At which order in the interaction does each density-matrix bound fail? Thiazyl fluoride (FSN), (8e, 7o)

The model geometry is Cs, with these bond lengths in Å: N–S 1.45; S–F 1.67. Angle: F–S–N 116°. H is the Coulomb Hamiltonian of 8 electrons in the 7 active orbitals of a ¹A′ CASSCF/def2-SVP solution, with 12 inner orbitals (10 a′, 2 a″) kept full. The orbitals listed are the canonical Hartree–Fock orbitals of this H. This finite model is defined by its integrals in double precision, and its lower bounds say nothing about the continuum.

Orbitals (Cs labels; main atomic weights):
1 (a′): σ(N–S); N 2s 50%, S 3p 40%
2 (a′): on N; N 2p 65%, N 2s 23%
3 (a″): π(N–S); S 3p 61%, N 2p 36%
4 (a′): in-plane π(N–S); N 2p 77%, S 3p 13%
5 (a″): π*(N–S); N 2p 64%, S 3p 34%
6 (a′): mixed; S 3p 47%, N 2p 23%, non-valence 14%
7 (a′): σ*(N–S); S 3p 41%, N 2p 26%

The determinant Φ with occupations |2222000⟩ lies at −551.0518 hartree. E is H's lowest singlet eigenvalue, in millihartree (mEh) from there, and −E will be called the correlation energy. Now let F be Φ's Fock operator and H(λ) = F + λ(H − F), with integrals again in double precision. E(λ) is its lowest singlet eigenvalue minus ⟨Φ|H(λ)|Φ⟩. How do the lower bounds on E(λ)/λ² depend on λ?

Energy bounds are rounded outwards (lower ones down, upper ones up). The gaps and percentages that follow come from the printed numbers.

⟨H⟩ is linear in the one- and two-electron density matrices (the moments), so its minimum under conditions that every state obeys is a lower bound, here certified in interval arithmetic. The minimizing moments are called the optimum. With annihilators a, occupations n = a†a and their total N, ⟨B†B⟩ ≥ 0 for any linear combination B of monomials aa (D), a†a† (Q) or a†a (G). For aaa (T1) or a†aa (T2), the three-electron terms cancel in ⟨B†B + BB†⟩ ≥ 0. The moments are spin-invariant, and obey the sum rules ⟨X(N − 8)⟩ = ⟨XS_z⟩ = 0 for X = 1 or a†a.

The orbital energies are −1014, −632, −524, −493, 134, 321, 641 mEh. As λ → 0, E/λ² tends to the MP2 energy. In it, moving electrons i,j → a,b gives −c(x² + y² − xy)/Δ, with the repulsion integrals x = (i,a|j,b) and y = (i,b|j,a), the rise Δ in orbital energies, and c = 1, 2 or 4 orderings of the indices. The largest terms are:
3,4 → 5,6: (3,5|4,6) = −105 and (3,6|4,5) = −13, so −4×(105² + 13² − 105×13)/1472 = −26.7
3,3 → 5,5: (3,5|3,5) = 138, so −138²/1316 = −14.5
2,4 → 6,7: (2,6|4,7) = −1 and (2,7|4,6) = 78, so −4×(1² + 78² + 1×78)/2087 = −11.8
2,3 → 5,7: (2,5|3,7) = −7 and (2,7|3,5) = −77, so −4×(7² + 77² − 7×77)/1931 = −11.3
4,4 → 6,6: (4,6|4,6) = 133, so −133²/1628 = −10.9
1,3 → 5,7: (1,5|3,7) = −12 and (1,7|3,5) = −79, so −4×(12² + 79² − 12×79)/2313 = −9.4
1,4 → 6,7: (1,6|4,7) = 14 and (1,7|4,6) = 74, so −4×(14² + 74² − 14×74)/2469 = −7.5
From unrounded integrals, all terms add up to −114.02 (uncertified).

Bounds on E/λ², from above by the numerically exact full-CI state Ψ, with each gap as a share of that correlation energy. Pauli caps each spin orbital at one electron, and – was not solved. At λ = 2, the lowest state is no longer one that resembles Φ.
λ | weight of Φ | upper | D+Pauli | DQ | DG | DQG | DQG+T1 | DQG+T1+T2
1/32 | 0.99994 | −113.931 | −41795 (36584%) | −524 (360%) | −125.90 (11%) | −115.876 (1.7%) | −114.612 (0.60%) | –
1/16 | 0.99975 | −113.861 | −21563 (18838%) | −530 (365%) | −125.98 (11%) | −115.842 (1.7%) | −114.561 (0.61%) | –
1/8 | 0.9990 | −113.7692 | −11479 (9990%) | −542 (376%) | −126.24 (11%) | −115.85 (1.8%) | −114.530 (0.67%) | −113.7720 (0.0025%)
1/4 | 0.9960 | −113.7907 | −6473 (5589%) | −569 (400%) | −127.17 (12%) | −116.17 (2.1%) | −114.761 (0.85%) | −113.8088 (0.016%)
1/2 | 0.9831 | −114.7795 | −3971 (3360%) | −634 (452%) | −130.77 (14%) | −118.16 (2.9%) | −116.484 (1.5%) | −114.8936 (0.099%)
1 | 0.911 | −122.129 | −2582 (2014%) | −757 (520%) | −148.6 (22%) | −129.72 (6.2%) | −126.71 (3.8%) | −122.866 (0.60%)
2 | 0.000 | −194.76 | −1656 (750%) | −856 (340%) | −257.3 (32%) | −224.6 (15%) | −215.0 (10%) | −203.16 (4.3%)
−1/2 | 0.9828 | −117.1742 | −5838 (4882%) | −451 (285%) | −128.91 (10%) | −120.10 (2.5%) | −118.986 (1.5%) | −117.2734 (0.085%)
−1 | 0.924 | −122.618 | −3338 (2622%) | −403 (229%) | −137.96 (13%) | −129.81 (5.9%) | −128.62 (4.9%) | −123.234 (0.50%)
seconds at λ = 1 | – | – | 0.06 | 0.08 | 0.1 | 0.2 | 0.3 | 1.9

If a gap in E goes as λᵖ, then doubling λ multiplies the gap in E/λ² by 2ᵖ⁻².
conditions | λ | p
D+Pauli | 1/32 to 1/16 | 2 + log₂(21449.139/41681.069) = 1.0
DQ | 1/32 to 1/16 | 2 + log₂(416.139/410.069) = 2.0
DG | 1/32 to 1/16 | 2 + log₂(12.119/11.969) = 2.0
DQG | 1/32 to 1/16 | 2 + log₂(1.981/1.945) = 2.0
DQG+T1 | 1/32 to 1/16 | 2 + log₂(0.700/0.681) = 2.0
DQG+T1+T2 | 1/8 to 1/4 | 2 + log₂(0.0181/0.0028) = 4.7
To judge by these couplings: D+Pauli fails already at first order; DQ, DG, DQG and DQG+T1 get the second-order (MP2) term wrong; DQG+T1+T2 has an error that falls much faster than λ².

An eigenvalue is the least value of a condition's mean square over B with coefficients of norm 1. These are uncertified, like the moments below (– if above −10⁻⁵).
λ | 1/8 | 1/4 | 1/2 | 1 | 2 | −1/2 | −1
G at the DQ optimum | −0.034 | −0.14 | −0.50 | −1.3 | −1.9 | −0.29 | −0.65
T1 at the DQG optimum | −0.00003 | −0.00016 | −0.00079 | −0.0058 | −0.075 | −0.00036 | −0.0012
T2 at the DQG optimum | −0.00005 | −0.00021 | −0.0011 | −0.0086 | −0.12 | −0.00056 | −0.0046

At λ = 1/4, the DQ optimum violates G, for example on orbitals 3 [π(N–S)], 4 [in-plane π(N–S)], 5 [π*(N–S)] and 6 [mixed]. Take B₁ = a†₅↓a₃↓, B₂ = a†₃↑a₅↑ and B₃ = a†₄↓a₆↓.
rounded mean of | Ψ | DQ
B₁†B₁ = n₃↓(1−n₅↓) = n₃↓ − n₃↓n₅↓ | 0.998 | 0.993
B₂†B₂ = (1−n₃↑)n₅↑ = n₅↑ − n₃↑n₅↑ | 0.002 | 0.007
B₃†B₃ = (1−n₄↓)n₆↓ = n₆↓ − n₄↓n₆↓ | 0.001 | 0.007
B₁†B₂ = a†₃↓a₅↓a†₃↑a₅↑ = a†₃↑a†₃↓a₅↓a₅↑ | −0.027 | −0.083
B₁†B₃ = a†₃↓a₅↓a†₄↓a₆↓ = a†₃↓a†₄↓a₆↓a₅↓ | 0.015 | 0.078
B₂†B₃ = a†₅↑a₃↑a†₄↓a₆↓ = −a†₄↓a†₅↑a₆↓a₃↑ | −0.001 | 0.000
For B = B₁ + 5B₂ − 5B₃, the last column gives ⟨B†B⟩ = 0.993 + 25×0.007 + 25×0.007 − 10×0.083 − 10×0.078 − 50×0.000 = −0.267, against 0.703 in Ψ.

At λ = 1/4, the DQG optimum violates T1, for example on orbitals 2 [on N], 4 [in-plane π(N–S)], 6 [mixed] and 7 [σ*(N–S)]. Take B₁ = a₇↑a₄↑a₂↓ and B₂ = a₆↑a₄↑a₂↓ (braces are anticommutators).
rounded mean of | Ψ | DQG
{B₁†, B₁} = n₂↓n₄↑n₇↑ + (1−n₂↓)(1−n₄↑)(1−n₇↑) = 1 − n₂↓ − n₄↑ − n₇↑ + n₂↓n₄↑ + n₂↓n₇↑ + n₄↑n₇↑ | 0.00064 | 0.00060
{B₂†, B₂} = n₂↓n₄↑n₆↑ + (1−n₂↓)(1−n₄↑)(1−n₆↑) | 0.00009 | 0.00000
{B₁†, B₂} = [n₂↓n₄↑ − (1−n₂↓)(1−n₄↑)]a†₇↑a₆↑ = −(1 − n₂↓ − n₄↑)a†₇↑a₆↑ | −0.00019 | −0.00020
In the last column B₂ has a mean square of about zero, which by Cauchy–Schwarz leaves no room for such a cross term. For B = B₁ + 2B₂, ⟨B†B + BB†⟩ = 0.00060 + 4×0.00000 − 4×0.00020 = −0.00020, against 0.00024 in Ψ.

At λ = 1/4, the DQG optimum violates T2, for example on orbitals 1 [σ(N–S)], 2 [on N] and 7 [σ*(N–S)]. Take B₁ = a†₂↓a₇↑a₁↑ and B₂ = a†₁↓a₇↑a₁↑.
rounded mean of | Ψ | DQG
{B₁†, B₁} = n₁↑(1−n₂↓)n₇↑ + (1−n₁↑)n₂↓(1−n₇↑) = n₂↓ − n₁↑n₂↓ + n₁↑n₇↑ − n₂↓n₇↑ | 0.000166 | 0.000129
{B₂†, B₂} = n₁↑(1−n₁↓)n₇↑ + (1−n₁↑)n₁↓(1−n₇↑) | 0.000082 | 0.000045
{B₁†, B₂} = −[n₁↑n₇↑ − (1−n₁↑)(1−n₇↑)]a†₁↓a₂↓ = (1 − n₁↑ − n₇↑)a†₁↓a₂↓ | 0.000090 | 0.000097
In the last column the cross term's size exceeds the Cauchy–Schwarz limit √(0.000129×0.000045) = 0.000076. For B = B₁ − 2B₂, ⟨B†B + BB†⟩ = 0.000129 + 4×0.000045 − 4×0.000097 = −0.000079, against 0.000134 in Ψ.

At λ = 2, the DQ optimum violates G, for example on orbitals 3 [π(N–S)] and 5 [π*(N–S)]. For B = a†₅↑a₃↑, B†B = n₃↑(1−n₅↑) = n₃↑ − n₃↑n₅↑ has the mean 0.167 in Ψ, but −0.269 in that optimum.

At λ = −1, the DG optimum violates Q, for example on orbitals 1 [σ(N–S)], 3 [π(N–S)] and 5 [π*(N–S)]. Take B₁ = a†₅↑a†₅↓, B₂ = a†₃↑a†₃↓ and B₃ = a†₁↑a†₁↓.
rounded mean of | Ψ | DG
B₁†B₁ = (1−n₅↑)(1−n₅↓) = 1 − n₅↑ − n₅↓ + n₅↑n₅↓ | 0.9462 | 0.9436
B₂†B₂ = (1−n₃↑)(1−n₃↓) = 1 − n₃↑ − n₃↓ + n₃↑n₃↓ | 0.0132 | 0.0138
B₃†B₃ = (1−n₁↑)(1−n₁↓) = 1 − n₁↑ − n₁↓ + n₁↑n₁↓ | 0.0014 | 0.0041
B₁†B₂ = a₅↓a₅↑a†₃↑a†₃↓ = a†₃↑a†₃↓a₅↓a₅↑ | 0.1073 | 0.1155
B₁†B₃ = a₅↓a₅↑a†₁↑a†₁↓ = a†₁↑a†₁↓a₅↓a₅↑ | 0.0193 | 0.0460
B₂†B₃ = a₃↓a₃↑a†₁↑a†₁↓ = a†₁↑a†₁↓a₃↓a₃↑ | 0.0024 | −0.0001
For B = B₁ − 5B₂ − 4B₃, the last column gives ⟨B†B⟩ = 0.9436 + 25×0.0138 + 16×0.0041 − 10×0.1155 − 8×0.0460 − 40×0.0001 = −0.1728, against 0.1672 in Ψ.

The DQ gap is 24 times the DG gap with repulsion (λ = 1), and 18 times it with attraction (λ = −1).